A donor in a square quantum well in a strong magnetic field

A unit charge sits at the origin, and the electron is kept to 0 < z < 4 by hard walls, with no image forces. In effective atomic units the nonrelativistic electron has H = ½(p + A)² − 25 − 1/r, with A = 25(−y, x, 0), so B = 50, and the lowest Landau level is at 0. In the 3D continuum, enclose E, the lowest level with L_z = −2.

Bounds, including those on constants and percentages, are rounded outwards (lower ones down, upper ones up), as are the least and greatest depths. Gaps and percentages come from the printed numbers.

Since 1/r ≤ 1/z, one-dimensional hydrogen gives E ≥ −1/2. Binding is measured from the empty well's lowest level, (1/32)π² ≈ 0.308425.

The Landau level n costs 50n. Let Vₙ(z) be the attraction's element between levels 0 and n. A unit charge at the origin has V₀ = 5·[(3 − 4ζ² + 4ζ⁴)g + 6ζ − 4ζ³]/8, with ζ = 5·|z| and g = √π exp(ζ²) erfc ζ. That peaks at (3/8)√(25π) ≤ 3.33, where (Vₙ/V₀)² = 1/12, 3/128 and 5/512 for n = 1, 2, 3, and falls as 1/|z| − 0.06/|z|³. On n ≥ 1, a computed matrix norm gives 1/r ≤ 0.53n√B, so the attraction and E use at most 0.53/√50 + 0.30843/50 ≤ 0.082 of those levels' cost. Completing the square on them puts E between the lowest levels of the 1D wells V₀ and
  W = V₀ + Y/0.918,  Y = Σ Vₙχₙ over all n ≥ 1.
Freezing z gives χₙ = Vₙ/(50n), and Schur's test allows the smoothed χₙ = (50n + ½p_z²)⁻¹Vₙ, taken on the whole line. The table's Y is summed from unrounded Vₙ.
z | axial attraction | V₀ | V₁ | V₂ | frozen Y | smoothed Y
0 | ∞ | 3.32 | 0.959 | 0.51 | 0.022 | 0.018
0.075 | 13.3 | 3.19 | 0.849 | 0.42 | 0.017 | 0.015
0.15 | 6.67 | 2.89 | 0.646 | 0.27 | 0.0093 | 0.0090
0.3 | 3.33 | 2.26 | 0.331 | 0.096 | 0.0023 | 0.0026
0.6 | 1.67 | 1.45 | 0.0962 | 0.014 | 1.9e-4 | 2.2e-4
1.5 | 0.667 | 0.650 | 0.00928 | 3.1e-4 | 1.7e-6 | 1.8e-6

The nodes of u″ = −q²u, q² = 2(depth + ε), count the levels below ε. Take ε = −0.435 with the frozen W's greatest depth in each step, and ε = −0.304 with V₀'s least. Start from u(0) = 0, and carry q and u′/u unrounded.
z | greatest | q | final u′/u | least | q | final u′/u
0 to 0.27 | 3.35 | 2.41 | 3.16 | 2.37 | 2.03 | 3.32
0.27 to 0.4 | 2.39 | 1.98 | 1.86 | 1.92 | 1.80 | 2.01
0.4 to 0.51 | 1.94 | 1.73 | 1.26 | 1.63 | 1.63 | 1.40
0.51 to 0.63 | 1.65 | 1.56 | 0.840 | 1.39 | 1.47 | 0.974
0.63 to 0.74 | 1.41 | 1.40 | 0.571 | 1.22 | 1.35 | 0.695
0.74 to 0.87 | 1.23 | 1.26 | 0.337 | 1.06 | 1.23 | 0.456
0.87 to 0.98 | 1.08 | 1.14 | 0.187 | 0.961 | 1.15 | 0.295
0.98 to 1.1 | 0.965 | 1.03 | 0.0581 | 0.867 | 1.06 | 0.154
1.1 to 1.3 | 0.871 | 0.934 | −0.117 | 0.742 | 0.936 | −0.0225
1.3 to 1.5 | 0.745 | 0.787 | −0.248 | 0.648 | 0.829 | −0.162
1.5 to 1.7 | 0.651 | 0.657 | −0.352 | 0.576 | 0.738 | −0.281
1.7 to 1.9 | 0.578 | 0.535 | −0.441 | 0.517 | 0.653 | −0.388
1.9 to 2.2 | 0.52 | 0.412 | −0.568 | 0.448 | 0.537 | −0.539
2.2 to 2.7 | 0.451 | 0.179 | −0.816 | 0.367 | 0.355 | −0.828
2.7 to 4 | 0.369 | 0.363i | −57.1 | 0.249 | 0.332i | 47.5 (after a node)
With 0 and 1 nodes, −0.435 ≤ E ≤ −0.304.

With fine steps, and χ₁ to χ_N smoothed and used in the trial f(z)(|0⟩ + Σχₙ|n⟩):
N | lower | upper | gap/binding | seconds
0 | −0.36550 | −0.36530 | 0.030% | 0.1
1 | −0.36552 | −0.36539 | 0.019% | 0.1
3 | −0.36552 | −0.36540 | 0.018% | 0.1
10 | −0.36552 | −0.36540 | 0.018% | 0.09
Relative gaps use the electron's binding energy at the best upper bound, 0.673825. The adiabatic approximation, which keeps V₀ alone, has its level between −0.36537 and −0.36530. So the fine steps account for a gap of at most 0.011%, and that approximation misses between 0.0044% and 0.030% of the binding. The binding energy is overstated 1.20 times by 1/r ≤ 1/z.

The adiabatic state has ⟨V₀⟩ ≈ 0.791, ⟨z⟩ ≈ 1.5 and √⟨z²⟩ ≈ 1.68 (uncertified), and rms distance from the axis √(6/50) ≈ 0.346.

Varying B:
B | lower | upper
50 | −0.36552 | −0.36540
150 | −0.417036 | −0.416955
350 | −0.443448 | −0.443369
750 | −0.459177 | −0.459096
1500 | −0.468508 | −0.468425